Ranking 5 shapes of H₅⁴⁺

Shape I: Sites 1–5 are fixed at (0,0,1), (1,0,0), (2,0,1), (2,2,1) and (3,1,1), in units of 2.2/√2.
Shape II: Sites 1–5 are fixed at (0,0,0), (0,1,1), (1,0,1), (2,0,0) and (2,1,1), in units of 2.2/√2.
Shape III: Sites 1–5 are fixed at (0,1,1), (0,2,0), (1,0,1), (2,1,1) and (3,2,1), in units of 2.2/√2.
Shape IV: Sites 1–5 are fixed on the z axis at 0, 2.2, 4.4, 6.6 and 8.8.
Shape V: Sites 1–5 are fixed at (0,0,1), (1,0,0), (2,0,1), (3,1,1) and (4,0,1), in units of 2.2/√2.
Each site holds a proton. An electron in ℝ³ has H = −½Δ − Σ Zᵢ/rᵢ in atomic units, Zᵢ being the 5 charges and rᵢ its distances to them. How do I, II, III, IV and V rank by the ground energy E, and by E + U with the nuclear repulsion U?

Bounds are rounded outwards (lower ones down, upper ones up). Differences and the percentage come from the printed bounds.

First, each one's point group, its repulsion, and the upper bound from an atomic orbital exp(−Zᵢrᵢ) on the best site:
I (C₁): U = 4/2.2 + 2/√9.68 + 2/√14.52 + 1/4.4 + 1/√24.2 is in [3.416421, 3.416422]. Site 3 feels the potential 2/2.2 + 2/3.11 ≈ 1.55, and gives E ≤ −2.01.
II (C₂v): U = 6/2.2 + 2/√9.68 + 2/√14.52 is in [3.894960, 3.894961]. Site 3 feels the potential 4/2.2 ≈ 1.82, and gives E ≤ −2.24.
III (C₁): U = 4/2.2 + 1/√9.68 + 2/√14.52 + 1/4.4 + 2/√24.2 is in [3.298288, 3.298289]. Site 4 feels the potential 2/2.2 + 1/3.11 + 1/3.81 ≈ 1.49, and gives E ≤ −1.95.
IV (D∞h): U = 4/2.2 + 3/4.4 + 2/6.6 + 1/8.8 is in [2.916666, 2.916667]. Site 3 feels the potential 2/2.2 + 2/4.4 ≈ 1.36, and gives E ≤ −1.82.
V (C₂): U = 4/2.2 + 2/√9.68 + 1/√14.52 + 2/√24.2 + 1/√38.72 is in [3.290702, 3.290703]. Site 3 is as in I.

By Lieb's monotonicity theorem, E can't fall if none of the 10 distances shrinks.
E(I) ≤ E(V): sending I's sites 1–5 to V's 1, 2, 3, 5, 4 stretches R₁₄ from 4.4 to 6.22 and R₂₄ from 3.81 to 4.92.
E(II) ≤ E(I): going from one to the other stretches R₁₃ from 2.2 to 3.11, R₁₄ from 3.11 to 4.4, R₁₅ from 3.81 to 4.92, R₂₅ from 3.11 to 3.81 and R₃₄ from 2.2 to 3.11.
E(II) ≤ E(III): going from one to the other stretches R₁₅ from 3.81 to 4.92, R₂₃ from 2.2 to 3.81, R₂₅ from 3.11 to 4.92 and R₃₅ from 2.2 to 4.4.
E(III) ≤ E(IV): sending III's sites 1–5 to IV's 2, 1, 3, 4, 5 stretches R₁₄ from 3.11 to 4.4, R₁₅ from 4.92 to 6.6, R₂₃ from 3.81 to 4.4, R₂₄ from 3.81 to 6.6 and R₂₅ from 4.92 to 8.8.
E(V) ≤ E(IV): going from one to the other stretches R₁₃ from 3.11 to 4.4, R₁₄ from 4.92 to 6.6, R₁₅ from 6.22 to 8.8, R₂₄ from 3.81 to 4.4, R₂₅ from 4.92 to 6.6 and R₃₅ from 3.11 to 4.4.

Write E = −k²/2. Relative to −½Δ + k²/2, each k/rᵢ has the eigenvalue 1/n on the nth shell of Sturmians (hydrogen orbitals with exponent k) about its site. Raising these to 1/(N+1) past shell N can only strengthen the attraction, and dropping them only weaken it, so finite matrices enclose E (Birman–Schwinger). The table has these enclosures, and how many of the 10 pairs they order.
N | I | II | III | IV | V | by E | by E+U | time
2 | [−2.86, −1.39] | [−2.93, −1.62] | [−2.85, −1.35] | [−2.84, −1.18] | [−2.86, −1.35] | 0 | 0 | 50 ms
4 | [−2.25, −2.01] | [−2.48, −2.34] | [−2.22, −1.93] | [−2.10, −1.62] | [−2.22, −1.91] | 4 | 4 | 70 ms
6 | [−2.198, −2.151] | [−2.449, −2.419] | [−2.153, −2.093] | [−1.98, −1.82] | [−2.152, −2.090] | 7 | 9 | 0.2 s
9 | [−2.186, −2.172] | [−2.4409, −2.4312] | [−2.139, −2.122] | [−1.946, −1.913] | [−2.139, −2.122] | 9 | 9 | 2.4 s

N = 9 leaves open III/V in E, and III/V in E + U. The ground state is invariant under its point group, and the same shells give a floor ρ under the second invariant level. So an invariant Gaussian trial function with variance σ² has Temple's E ≥ ⟨H⟩ − σ²/(ρ − ⟨H⟩).
III: 565 functions (8.9 s) give E ≤ ⟨H⟩ ≤ −2.132948 and σ² ≤ 4.17×10⁻⁵; with ρ = −1.87, E(III) ≥ −2.132948 − 4.17×10⁻⁵/0.262948 ≥ −2.13311.
V: 295 functions (5.0 s) give E ≤ ⟨H⟩ ≤ −2.1322335 and σ² ≤ 3.43×10⁻⁵; with ρ = −1.62, E(V) ≥ −2.1322335 − 3.43×10⁻⁵/0.5122335 ≥ −2.132301.

With the best bounds above, the differences in E are I − II in [0.245, 0.269], III − I in [0.038, 0.054], V − III in [0.00064, 0.00088] and IV − V in [0.186, 0.220]. So II < I < III < V < IV. The widest enclosure is 6.8% of the least difference between II and IV, 0.4852. The single orbitals wrongly put V below III. The differences in E + U are V − IV in [0.154, 0.188], III − V in [0.00670, 0.00694], I − III in [0.065, 0.080] and II − I in [0.209, 0.234]. So IV < V < III < I < II.